Temple and Schur bounds for Fe₃Ni₂ as a 5-site fragment of the honeycomb lattice

Sites 1, 3, 5 are Fe³⁺ (s = 5/2); sites 2, 4 are Ni²⁺ (s = 1). H = Σ J Sᵢ·Sⱼ over 4 bonds (model values, cm⁻¹):
J = 30 on 3–5
J = 25 on 1–3
J = 18 on 3–4
J = −5 on 2–4
Bound E(S), the lowest energy of total spin S, and find the ground state's spin.

Bounds are rounded outwards (lower ones down, upper ones up), and the squared elements w and the terms of Schur's sum are rounded up. Errors and differences come from the printed numbers.

With S(…) summing spins, H is H₀ = 25 S(1,4,5)·S₃ plus V = −5 S₂·S₄ − 7 S₃·S₄ + 5 S₃·S₅. If S(1,5), S(1,4,5) and S(1,3,4,5) have spins a, b and c, H₀ has Kambe's levels ε = −12.5 b(b+1) + 12.5 c(c+1) − 109.375. Piece by piece,
  −5 S₂·S₄ ≥ −5×1×1 = −5
  −7 S₃·S₄ ≥ −7×(5/2)×1 = −17.5
  5 S₃·S₅ ≥ −5×(5/2)×(5/2 + 1) = −43.75
So V ≥ −5 − 17.5 − 43.75 = −66.25.

By Weyl, a sector's nth level is at least its nth ε − 66.25; ρ is this bound for n = 2. Its first Kambe state has ⟨H⟩ = η ≥ E, where each bond of V adds J × projection factors × the dot product of the groups it joins. V's squared elements w to other states follow from 6j symbols, and only nonzero ones are listed. Temple gives E ≥ η − Σw/(ρ − η) if η < ρ. The Schur complement gives E ≥ L if L < ρ and Σ w/(ε − 66.25 − L) ≤ η − L.

S = 9/2, 36 multiplets: (a, b, c) = (5, 6, 7/2) at ε = −437.5, (5, 6, 9/2) at −325, (4, 5, 7/2) at −287.5, (5, 5, 7/2) at −287.5, …
  η = −437.5 − 5×(7/27)×(7/2) − 7×(1/6)×(−35/2) + 5×(5/12)×(−35/2), between −458.07871 and −458.0787, and ρ = −391.25.
  To (5, 6, 9/2) at −325: w = 5²×77/729 < 2.64061
  To (4, 5, 7/2) at −287.5: w = 5²×2275/1056 < 53.859
  To (5, 5, 7/2) at −287.5: w = (−4×5 − 18×7 − 9×5)²×2275/513216 < 161.715
  To (5, 5, 9/2) at −175: w = 5²×5/1458 < 0.0857339
  Temple: E ≥ −458.07871 − 218.3003439/66.8287 ≥ −461.35.
  Schur: L = −460.15 works, as 2.64061/68.9 + 53.859/106.4 + 161.715/106.4 + 0.0857339/218.9 ≤ 0.03833 + 0.5062 + 1.51988 + 0.0004 = 2.06481 ≤ 2.07129.

S = 7/2, 42 multiplets: (a, b, c) = (5, 6, 7/2) at ε = −437.5, (4, 5, 5/2) at −375, (5, 5, 5/2) at −375, (5, 6, 9/2) at −325, …
  η = −437.5 − 5×(7/27)×(−1) − 7×(1/6)×(−35/2) + 5×(5/12)×(−35/2), between −452.246 and −452.245, and ρ = −441.25.
  To (5, 5, 5/2) at −375: w = 5²×585/616 < 23.75
  To (5, 6, 9/2) at −325: w = 5²×245/2916 < 2.101
  To (4, 5, 7/2) at −287.5: w = 5²×2275/1056 < 53.86
  To (5, 5, 7/2) at −287.5: w = (−8×5 + 126×7 + 63×5)²×325/3592512 < 121.2
  To (5, 5, 9/2) at −175: w = 5²×175/64152 < 0.0682
  Temple: E ≥ −452.246 − 200.9792/10.995 ≥ −470.53.
  Schur: L = −455.65 works, as 23.75/14.4 + 2.101/64.4 + 53.86/101.9 + 121.2/101.9 + 0.0682/214.4 ≤ 1.65 + 0.033 + 0.529 + 1.19 + 0.001 = 3.403 ≤ 3.404.

S = 5/2, 42 multiplets: (a, b, c) = (5, 6, 7/2) at ε = −437.5, (4, 5, 5/2) at −375, (5, 5, 5/2) at −375, (3, 4, 3/2) at −312.5, …
  η = −437.5 − 5×(7/27)×(−9/2) − 7×(1/6)×(−35/2) + 5×(5/12)×(−35/2) = −10745/24, between −447.709 and −447.708, and ρ = −441.25.
  To (5, 5, 5/2) at −375: w = 5²×325/462 < 17.59
  To (4, 5, 7/2) at −287.5: w = 5²×2275/1056 < 53.86
  To (5, 5, 7/2) at −287.5: w = (−4×5 + 14×7 + 7×5)²×325/44352 < 93.57
  Temple: E ≥ −447.709 − 165.02/6.458 ≥ −473.27.
  Schur: L = −451.03 works, as 17.59/9.78 + 53.86/97.28 + 93.57/97.28 ≤ 1.799 + 0.554 + 0.962 = 3.315 ≤ 3.321.

Diagonalization certifies −459.53363 ≤ E(9/2) ≤ −459.53362. Errors from that upper end, relative to η − E ≈ −458.0787 + 459.53362 = 1.45492, with Schur and Ritz keeping the lowest Kambe states exactly:
  Weyl: ≥ −503.75 (3039%)
  Temple: ≥ −461.35 (125%)
  1 state: ≥ −460.15 (42%), ≤ −458.0787 (100%)
  2 states: ≥ −460.12 (40%), ≤ −458.10 (98.5%)
  4 states: ≥ −459.5382 (0.31%), ≤ −459.513 (1.4%)
  5 states: ≥ −459.5382 (0.31%), ≤ −459.513 (1.4%)
  10 states: ≥ −459.53366 (<0.01%), ≤ −459.53347 (0.010%)
Second-order perturbation theory, −458.0787 − 2.64061/112.5 − 53.859/150 − 161.715/150 − 0.0857339/262.5 ≈ −459.5397, is too low by 0.42% of η − E.

For other spins Weyl gives E(3/2) ≥ −441.25 from (4, 5, 5/2), E(11/2) ≥ −391.25 from (5, 6, 9/2), E(1/2) ≥ −378.75 from (3, 4, 3/2), and no less for the rest. So S = 9/2 is lowest, by between −455.65 + 459.53362 = 3.88362 and −452.245 + 459.53363 = 7.28863 cm⁻¹.